Building a superpotential for a power plus a logarithm, one function at a time

In the continuum in three dimensions, H = −∇² + V(r) (ħ = 1, mass ½), with V(r) = r + 15 ln r. Bound the lowest level E with ℓ = 0 and with ℓ = 1 by factorizing H. Errors are relative to the kinetic energy.

Bounds are rounded outwards (lower ones down, upper ones up). Errors come from the printed numbers, unless stated otherwise.

For ℓ = 0 and any φ(r), let A = d/dr − 1/r + φ. On reduced radial functions H = A†A + L, where L = V + φ′ + 2φ/r − φ², so E ≥ inf L (Barta), as A†A ≥ 0. If the solution of Au = 0 has a finite norm and energy, it gives the upper bound ⟨L⟩. Maximizing inf L is a convex problem. Of 32 candidate terms, each step adds the one that does best and can be rounded and proved in interval arithmetic, with near ties going to the shorter formula. A few of the others, picked by rank, are compared with it, using unrounded and uncertified optima. The tables give each step's bounds, L at a few radii, and the time to round and prove the lower bound. Errors are measured from the middle of the node count's interval.

1. Alone, a constant leaves an error of 41%. Using 1/(2 + r) instead would make it 1.4 times as large, and using e^(−0.5r) instead would make it 1.4 times as large. With φ = 3, L = 6/r − 9 + r + 15 ln r ≥ −7.35, tightest at r ≈ 0.39. Here u = r exp(−3r).
2. Adding 1/(0.5 + r) removes 96% of the error. That gain would be 98% as large with e^(−2r), 80% with r/(4 + r²) and under 1% with 1/r. With φ = 5.2 − 2.359/(0.5 + r), L = 10.4/r − 27.04 + r + 15 ln r − 4.718/(r(0.5 + r)) + 24.5336/(0.5 + r) − 3.205881/(0.5 + r)² ≥ −4.27, tightest at r ≈ 0.13 and 0.59. Here u = r (0.5 + r)^(2.359) exp(−5.2r).
3. Adding r/√(0.25 + r²) removes 77% of the error. That gain would be 60% as large with √r, 40% with e^(−0.5r) and under 1% with 1/r. With φ = 6.8 − 3.202/(0.5 + r) − 1.0676r/√(0.25 + r²), φ′ = 3.202/(0.5 + r)² − 2.1352/(1 + 4r²)^(3/2) and L ≥ −4.171, tightest at r ≈ 0.19 and 0.73.
4. Adding r e^(−4r²) removes 41% of the error. That gain would be 101% as large with r/√(0.01 + r²) (a longer formula, which leaves nearly the same error). With φ = 7.4 − 3.531/(0.5 + r) − 1.4744r/√(0.25 + r²) + 0.094r e^(−4r²), φ′ = 3.531/(0.5 + r)² − 2.9488/(1 + 4r²)^(3/2) + 0.094(1 − 8r²)e^(−4r²) and L ≥ −4.159, tightest at r ≈ 0.11, 0.39 and 0.88.
5. Adding r/(0.01 + r²) removes 73% of the error. That gain would be 55% as large with r e^(−10r). With φ = 7.55 − 3.69/(0.5 + r) − 1.544r/√(0.25 + r²) + 0.186r e^(−4r²) + 0.02012r/(0.01 + r²), φ′ = 3.69/(0.5 + r)² − 3.088/(1 + 4r²)^(3/2) + 0.186(1 − 8r²)e^(−4r²) − 2.012(1 + 10r)(10r − 1)/(1 + 100r²)² and L ≥ −4.1466, tightest at r ≈ 0.18, 0.46 and 1.1.

A validated node count gives −4.14203131 < E < −4.14203130, with a kinetic energy near 7.75.
step | lower | error | upper | error | L(0.07) | L(0.25) | L(0.46) | L(0.75) | L(1) | time
1 | −7.35 | 41% | −3.53 | 7.9% | 36.90 | −5.54 | −7.14 | −4.57 | −2.00 | 9 ms
2 | −4.27 | 1.7% | −4.1400 | 0.026% | −3.36 | −4.13 | −4.23 | −4.20 | −3.85 | 50 ms
3 | −4.171 | 0.37% | −4.14178 | 0.0032% | −3.552 | −4.170 | −4.161 | −4.170 | −4.114 | 0.1 s
4 | −4.159 | 0.22% | −4.141956 | 0.00097% | −3.961 | −4.139 | −4.157 | −4.156 | −4.154 | 0.2 s
5 | −4.1466 | 0.059% | −4.1420239 | 0.000096% | −4.0625 | −4.1442 | −4.1465 | −4.1400 | −4.1452 | 0.3 s

Refitting without one term multiplies the final unrounded error by 58 (a constant), 44 (1/(0.5 + r)), 19 (r/√(0.25 + r²)), 5.8 (r e^(−4r²)) and 3.8 (r/(0.01 + r²)). At step 5 the dual optimum (uncertified), the lowest-energy distribution that these terms can't rule out, puts probabilities 0.0013, 0.2037, 0.6368 and 0.1582 at r ≈ 0.0400, 0.171, 0.476 and 1.05. Its ⟨r⟩ ≈ 0.504 and ⟨V⟩ ≈ −11.9 compare with the true 0.499 and −11.9.

For ℓ = 1, L = V + φ′ + 4φ/r − φ².

1. Alone, a constant leaves an error of 22%. Using 1/(2 + r) instead would make it 1.6 times as large, and using e^(−0.5r) instead would make it 1.8 times as large. With φ = 3, L = 12/r − 9 + r + 15 ln r ≥ 3.43, tightest at r ≈ 0.76. Here u = r² exp(−3r).
2. Adding 1/(1 + r) removes 98% of the error. That gain would be 98% as large with e^(−r). With φ = 5.5 − 4.906/(1 + r), L = 22/r − 30.25 + r + 15 ln r − 19.624/(r(1 + r)) + 53.966/(1 + r) − 19.162836/(1 + r)² ≥ 5.13, tightest at r ≈ 0.39 and 0.98. Here u = r² (1 + r)^(4.906) exp(−5.5r).
3. Adding r/√(1 + r²) removes 66% of the error. That gain would be 87% as large with r e^(−4r²). With φ = 7 − 6.49/(1 + r) − 0.9873r/√(1 + r²), L = 28/r − 49 + r + 15 ln r − 4.9365/√(1 + r²) + 13.8222r/√(1 + r²) − 25.96/(r(1 + r)) + 90.86/(1 + r) − 0.97476129r²/(1 + r²) − 12.815154r/((1 + r)√(1 + r²)) − 35.6301/(1 + r)² + 0.9873r²/(1 + r²)^(3/2) ≥ 5.154, tightest at r ≈ 0.51 and 1.2.

A validated node count gives 5.1661433 < E < 5.1661434, with a kinetic energy near 7.92.
step | lower | error | upper | error | L(0.2) | L(0.52) | L(0.81) | L(1.2) | L(2) | time
1 | 3.43 | 22% | 5.55 | 4.8% | 27.06 | 4.79 | 3.46 | 4.93 | 9.40 | 6 ms
2 | 5.13 | 0.46% | 5.16664 | 0.0063% | 5.706 | 5.151 | 5.141 | 5.156 | 5.736 | 50 ms
3 | 5.154 | 0.15% | 5.166222 | 0.00099% | 5.641 | 5.154 | 5.159 | 5.154 | 5.306 | 0.1 s

At step 3 the dual optimum (uncertified), the lowest-energy distribution that these terms can't rule out, puts probabilities 0.5170 and 0.4830 at r ≈ 0.5240 and 1.207. Its ⟨r⟩ ≈ 0.854 and ⟨V⟩ ≈ −2.79 compare with the true 0.848 and −2.76.

These factorizations alone put the excitation energy between 9.296 and 9.313.